Temple's bound with a proved gap for a 12-site piece of the triangular lattice in the Hubbard model

The sites, with one orbital each, lie on a triangular grid:

 1   2   3
   4   5   6       7
         8   9  10  11
          12

The 19 nearest-neighbour bonds are 1–2–3, 4–5–6, 8–9–10–11, 1–4, 2–4, 2–5, 3–5, 3–6, 5–8, 6–8, 6–9, 7–10, 7–11, 8–12 and 9–12. The Hamiltonian is H = −t Σ hᵢⱼ + U Σ nᵢ↑nᵢ↓, where hᵢⱼ = Σσ (c†ᵢσ cⱼσ + h.c.) hops along a bond. Here t = 1 and U = 4, so energies are in units of t.

With five electrons and total spin 1/2, this finite lattice model has 8,580 multiplets, with energies E₀ ≤ E₁ ≤ …. We bound E₀ from both sides, using only products of the Hamiltonian with vectors.

Bounds are rounded outwards: lower ones (including Temple's ρ) down, and upper ones (the mean energies) up. Differences and percentages come from the printed numbers.

Temple's inequality says that a state with mean energy m and variance σ² gives E₀ ≥ m − σ²/(ρ − m), provided that m < ρ ≤ E₁. It follows from ⟨(H − E₀)(H − ρ)⟩ ≥ 0. A Ritz value for E₁ is an upper bound, so it can't serve as ρ. But the repulsion is positive, so no level Eⱼ falls as U grows, and at U = 0 all are known. The one-electron levels are −3.6397, −2.5056, −1.9311, −0.9525, 0.1702, 0.3281, 0.6835, 1, 1.1995, 1.5703, 1.9446 and 2.1327. Listing their occupations from the lowest up, the free doublets begin:

level | occupations | energy
E₀ | 221 | −14.2217
E₁ | 212 | −13.6472
E₂ | 2201 | −13.2431
E₃–E₄ | 2111 | −12.6686
E₅ | 122 | −12.5131

The free E₁ gives ρ = −13.648, but at U = 4 the best trial state has m = −12.825156, which is above it. So start from E₅ ≥ −12.514 and raise U in steps, with the start and the steps planned from the numerical low spectrum up to the final U. Eⱼ ≥ x means that at most j levels lie below x, so finding i of them in a window under x leaves at most j − i below the window, there and at all larger U. Residuals verify each value to 10⁻⁴ (0.1 s in all, without the planning).

U | known | eigenvalues found below that | conclusion
0.25 | E₅ ≥ −12.514 | −12.5325, −12.5532 | E₃ ≥ −12.554
1.5 | E₃ ≥ −12.554 | −12.5676 | E₂ ≥ −12.568
2.6 | E₂ ≥ −12.568 | −12.5728 | E₁ ≥ −12.573

So ρ = −12.573 is valid at U = 4, whereas such a chain from E₂ or E₃ is estimated to end near −13.25 or −12.70. The trial states are Lanczos vectors grown from the free ground doublet, which has Σ⟨nᵢ↑nᵢ↓⟩ = 0.01684 + 0.07873 + 0.01911 + 0.04175 + 0.06577 + 0.04325 + 2×0.01857 + 0.06212 + 0.07653 + 0.05164 + 0.01697 = 0.50985, and so m ≈ −14.2217 + 4×0.50985. The tridiagonal matrix begins with −12.18, −2.58, 2.06, −0.71, −2.29 on its diagonal and 2.42, 3.20, 6.93, 5.09 beside it. Lehmann's bound is Temple's for the vector of the same Krylov space that makes it highest. Widths are shares of the 0.643 that m gains in all.

Lanczos steps | m ≥ E₀ | σ² | ρ − m | Temple | width | Lehmann | width
0 | −12.182 | 5.83 | −0.391 | no bound | – | no bound | –
1 | −12.755 | 0.545 | 0.182 | −15.75 | 466% | −15.56 | 436%
2 | −12.794 | 0.134 | 0.221 | −13.41 | 96% | −13.28 | 76%
3 | −12.809 | 0.0461 | 0.236 | −13.01 | 31% | −12.95 | 22%
4 | −12.815 | 0.0257 | 0.242 | −12.93 | 18% | −12.874 | 9.2%
6 | −12.821 | 0.0123 | 0.248 | −12.871 | 7.8% | −12.839 | 2.8%
8 | −12.8236 | 0.00672 | 0.2506 | −12.851 | 4.3% | −12.8307 | 1.1%
10 | −12.82485 | 0.00160 | 0.25185 | −12.8313 | 1.0% | −12.8274 | 0.40%
12 | −12.82509 | 0.000326 | 0.25209 | −12.8264 | 0.20% | −12.82572 | 0.098%
15 | −12.825151 | 0.000028 | 0.252151 | −12.82527 | 0.019% | −12.825214 | 0.0098%
20 | −12.825156 | 0.00000080 | 0.252156 | −12.825160 | 0.00062% | −12.825158 | 0.00031%

Taking E₀ ≈ −12.825156, after three steps the upper bound is off by 0.016 and Temple's by 0.18. The inequality allows the admixed states to sit at ρ, 0.252 above E₀, while their typical excitation energy σ²/(m − E₀) is 0.0461/0.016 ≈ 2.9. The numerical E₁ ≈ −12.197 in place of ρ would narrow Temple's last bracket by a factor of 2.49. Temple's last bound is −12.825160, and Lehmann's best gives −12.825158 ≤ E₀ ≤ −12.825156. This doublet is nondegenerate, with the next at least 0.252156 higher.